Bounds on the width of the lowest band of a planar rotor in the potential −4 cos φ − 2 cos 2φ − 5 cos 4φ

A planar rotor has H = (n − g)² + V in units of its rotational constant, with V = −4 cos φ − 2 cos 2φ − 5 cos 4φ and n = −i d/dφ on functions of period 2π. A flux of g quanta threads its ring. Bound the width of the lowest band, Δ, which is the ground energy at g = ½ minus that at g = 0.

Bounds, including derived ones, are rounded outwards (lower ones down, upper ones up). The relative width of Δ's interval comes from the printed numbers.

Gauging g away makes ψ periodic at g = 0 and antiperiodic at g = ½. Let E₀ be the lowest periodic level, and E₊ and E₋ the lowest even and odd antiperiodic ones, so that Δ = min(E₊, E₋) − E₀. In z = cos φ, V = −40z⁴ + 36z² − 4z − 3. Each of these states has the sign of a known function G, so μₜ = ∫zᵗ Gψ dφ are moments of a positive measure (Handy and Bessis). Write (H − E)Gh = GR, with primes for d/dz. Then ∫GRψ = 0 for h = zᵗ is their recursion, and their Hankel minors are nonnegative.
For E₀, with G = 1 and μ₀ = 1:
  R = (z² − 1)h″ + zh′ + (−40z⁴ + 36z² − 4z − 3 − E)h
  −40μₜ₊₄ + 36μₜ₊₂ − 4μₜ₊₁ + [(t² − 3) − E]μₜ − t(t − 1)μₜ₋₂ = 0
  μ₄ = −0.075 − 0.025E − 0.1μ₁ + 0.9μ₂
  μ₅ = −0.05μ₁ − 0.025Eμ₁ − 0.1μ₂ + 0.9μ₃
  μ₆ = (−47 − 9E − 36μ₁ + 334μ₂ − 10Eμ₂ − 40μ₃)/400
  μ₂μ₄ − μ₃² = −0.075μ₂ − 0.025Eμ₂ − 0.1μ₁μ₂ + 0.9μ₂² − μ₃² ≥ 0
For E₊, with G = cos(φ/2) and μ₀ = 1:
  R = (z² − 1)h″ + (2z − 1)h′ + (−40z⁴ + 36z² − 4z − 2.75 − E)h
  −40μₜ₊₄ + 36μₜ₊₂ − 4μₜ₊₁ + [0.25(4t² + 4t − 11) − E]μₜ − tμₜ₋₁ − t(t − 1)μₜ₋₂ = 0
  μ₄ = (−11 − 4E − 16μ₁ + 144μ₂)/160
  μ₅ = (−4 − 3μ₁ − 4Eμ₁ − 16μ₂ + 144μ₃)/160
  μ₆ = (−179 − 36E − 224μ₁ + 1426μ₂ − 40Eμ₂ − 160μ₃)/1600
  μ₂μ₄ − μ₃² = (−11μ₂ − 4Eμ₂ − 16μ₁μ₂ + 144μ₂² − 160μ₃²)/160 ≥ 0
For E₋, with G = sin(φ/2) and μ₀ = 1:
  R = (z² − 1)h″ + (2z + 1)h′ + (−40z⁴ + 36z² − 4z − 2.75 − E)h
  −40μₜ₊₄ + 36μₜ₊₂ − 4μₜ₊₁ + [0.25(4t² + 4t − 11) − E]μₜ + tμₜ₋₁ − t(t − 1)μₜ₋₂ = 0
  μ₄ = (−11 − 4E − 16μ₁ + 144μ₂)/160
  μ₅ = (4 − 3μ₁ − 4Eμ₁ − 16μ₂ + 144μ₃)/160
  μ₆ = (−179 − 36E − 64μ₁ + 1426μ₂ − 40Eμ₂ − 160μ₃)/1600
  μ₂μ₄ − μ₃² = (−11μ₂ − 4Eμ₂ − 16μ₁μ₂ + 144μ₂² − 160μ₃²)/160 ≥ 0

An h with R > 0 contradicts this, and so excludes E. For G = 1 and E = −4.4,
  h = −z⁶ + z⁴ − 0.4z³ − 0.1z² − 0.4z + 0.25
  h′ = −6z⁵ + 4z³ − 1.2z² − 0.2z − 0.4
  h″ = −30z⁴ + 12z² − 2.4z − 0.2
  R = 40z¹⁰ − 76z⁸ + 20z⁷ + 2.6z⁶ − 2.4z⁵ + 35.4z⁴ − 18.16z³ − 1.94z² + 0.44z + 0.55
R is positive for −1 < z < 1, with minimum 0.024 at z ≈ 0.941. Here h changes sign at z ≈ 0.544. Kept only where h < 0, so that hR < 0, the test function is a trial state of energy below E, so E₀ < −4.4.
For G = cos(φ/2) and E = −5.8,
  h = z⁶ − z⁴ + 0.4z³ + 0.4z² − 0.36z + 0.294
  h′ = 6z⁵ − 4z³ + 1.2z² + 0.8z − 0.36
  h″ = 30z⁴ − 12z² + 2.4z + 0.8
  R = −40z¹⁰ + 76z⁸ − 20z⁷ − 6.95z⁶ + 26.8z⁵ − 52.01z⁴ − 4.54z³ + 26.444z² − 6.194z + 0.4567
R is positive for −1 < z < 1. As h > 0 too, the local energy E + R/h exceeds E, and E₊ > −5.8 (Barta).
The table has the best bounds found as more moments are used, each with an exactly checked h. Diagonalization guides the search for E.

moments up to | E₀ | E₊ | E₋ | Δ | seconds
z⁴ | [−11.1, 7.9] | [−10.8, 8.2] | [−10.9, 8.2] | ≤ 19.3 | 0.1
z⁶ | [−8.3, 2.9] | [−7.8, 2.7] | [−6.8, 4.7] | ≤ 11 | 0.1
z⁸ | [−6.7, 1.2] | [−6.4, −0.5] | [−1.4, 2.3] | ≤ 6.2 | 0.2
z¹⁰ | [−5.78, −4.6] | [−5.63, −4.81] | [0.2, 1.23] | ≤ 0.97 | 0.2
z¹² | [−5.40, −5.15] | [−5.36, −5.19] | [0.62, 0.99] | ≤ 0.21 | 0.2
z¹⁶ | [−5.2882, −5.2821] | [−5.2868, −5.2833] | [0.826, 0.8370] | ≤ 0.0049 | 0.3
z²⁰ | [−5.285194, −5.285113] | [−5.285165, −5.285122] | [0.83226, 0.83241] | ≤ 0.000072 | 0.4
z²⁴ | [−5.28515373, −5.28515307] | [−5.28514434, −5.28514401] | [0.8323389, 0.8323402] | [0.00000873, 0.00000972] | 0.7
z²⁸ | [−5.2851534047, −5.2851534011] | [−5.2851441847, −5.2851441829] | [0.8323395907, 0.8323395971] | [0.0000092164, 0.0000092218] | 1

The last interval for Δ has a width of 5.9×10⁻⁴ times its midpoint. At g = ½ the ground state is even about φ = 0 in this gauge, and the first excitation energy lies in [6.1174837736, 6.1174837818].

The same method gives Δ as the moment of inertia is scaled, with V and the unit of energy kept. The factors 2 and 3 were not tried, as diagonalization gives too small a Δ there.

factor | Δ
0.5 | [0.00226334, 0.00226345]
1 | [0.0000092164, 0.0000092218]